Proving the ground-state spin of a seven-site cluster with 11 bonds as the repulsion varies

The seven sites have one orbital each, and the 11 bonds are 1–2–3–4–5–6, 1–4, 1–6, 2–4, 2–5, 2–6 and 2–7. The Hamiltonian is H = −t Σ hᵢⱼ + U Σ nᵢ↑nᵢ↓ + V Σ (nᵢ − 1)(nⱼ − 1), where hᵢⱼ = Σσ (c†ᵢσ cⱼσ + h.c.) hops along a bond. Here t = 1 and V = 2 on the bonds, so energies are in units of t.

E(S) is the finite model's lowest energy with six electrons and total spin S. Which spin is lowest at each point of 3 ≤ U ≤ 8?

Lower bounds are rounded down, intervals where the spin is proved are rounded inwards, and those that contain a crossing outwards. Percentages come from the printed intervals.

The one-electron levels are −3.596, −0.674, −0.344, 0, 0.602, 1.804 and 2.208, so six free electrons close a shell below a gap of 0.344. Values on a grid prove nothing in between, but each E is a minimum of functions linear in U, and so is concave. It therefore lies above the chord through any two lower bounds, between their points, and below the straight line ⟨H(U)⟩ of any one trial state, whose slope is that state's number of doubly occupied sites. The lower bounds below come from verified Cholesky factorizations (the numbers of multiplets are 490 for S = 0 and 588 for S = 1; 1.0 s in all), and the lines from the lowest state at each point, rounded upwards.

U | E(0) ≥ | line above E(0) | E(1) ≥ | line above E(1) | other spins ≥
3 | −9.4003 | −15.1307 + 1.9102U | −8.2605 | −12.8486 + 1.5294U | −6.9429
4.5 | −7.0121 | −12.5795 + 1.2373U | −6.8793 | −9.5103 + 0.5847U | −6.1709
4.72 | −6.7520 | −12.0762 + 1.1281U | −6.7542 | −9.3653 + 0.5533U | −6.0741
4.8 | −6.6633 | −11.8923 + 1.0894U | −6.7104 | −9.3133 + 0.5423U | −6.0400
5 | −6.5447 | −9.0863 + 0.5084U | −6.6046 | −9.1853 + 0.5162U | −5.9567
6 | −6.0942 | −8.4871 + 0.3989U | −6.1456 | −8.5899 + 0.4075U | −5.5858
7 | −5.7370 | −7.9751 + 0.3198U | −5.7802 | −8.0717 + 0.3274U | −5.2807
8 | −5.4479 | −7.5383 + 0.2614U | −5.4841 | −7.6246 + 0.2676U | −5.0291

The lines above E(0) from U = 3 and 4.5 meet at U ≈ 3.79135, at a height of −7.8885. The nearest rival chord, under E(1), is at −7.5318 there and clears both ends too, so S = 0 on that whole interval. Between U = 4.5 and 4.72, the chord under E(1) minus the line −12.5795 + 1.2373U above E(0) goes from 0.13235 to −0.014756, which gives S = 0 from 4.5 up to 4.697. The points were chosen one at a time, each near the middle of a long stretch that was still open. Using every interval's chords and the lines from its two ends, they decide this much:

point added | proved | share of the range left open
3 and 8 | S = 0 on (3, 3.84); S = 1 on (7.94, 8) | 82%
6 | S = 0 on (3, 3.94); S = 1 on (5.93, 6.6) and (7.36, 8) | 55%
5 | S = 0 on (3, 4.05); S = 1 on (4.94, 6.6) and (7.36, 8) | 33%
4.5 | S = 0 on (3, 4.69); S = 1 on (4.86, 6.6) and (7.36, 8) | 19%
7 | S = 0 on (3, 4.69); S = 1 on (4.86, 8) | 3.4%
4.8 | S = 0 on (3, 4.71); S = 1 on (4.725, 8) | 0.30%
4.72 | S = 0 on (3, 4.7152); S = 1 on (4.7173, 8) | 0.042%

The singlet and the triplet cross somewhere in 4.7152 ≤ U ≤ 4.7173. At U = 4.72 their lines' slopes are 1.1281 and 0.5533, so raising U favours the triplet.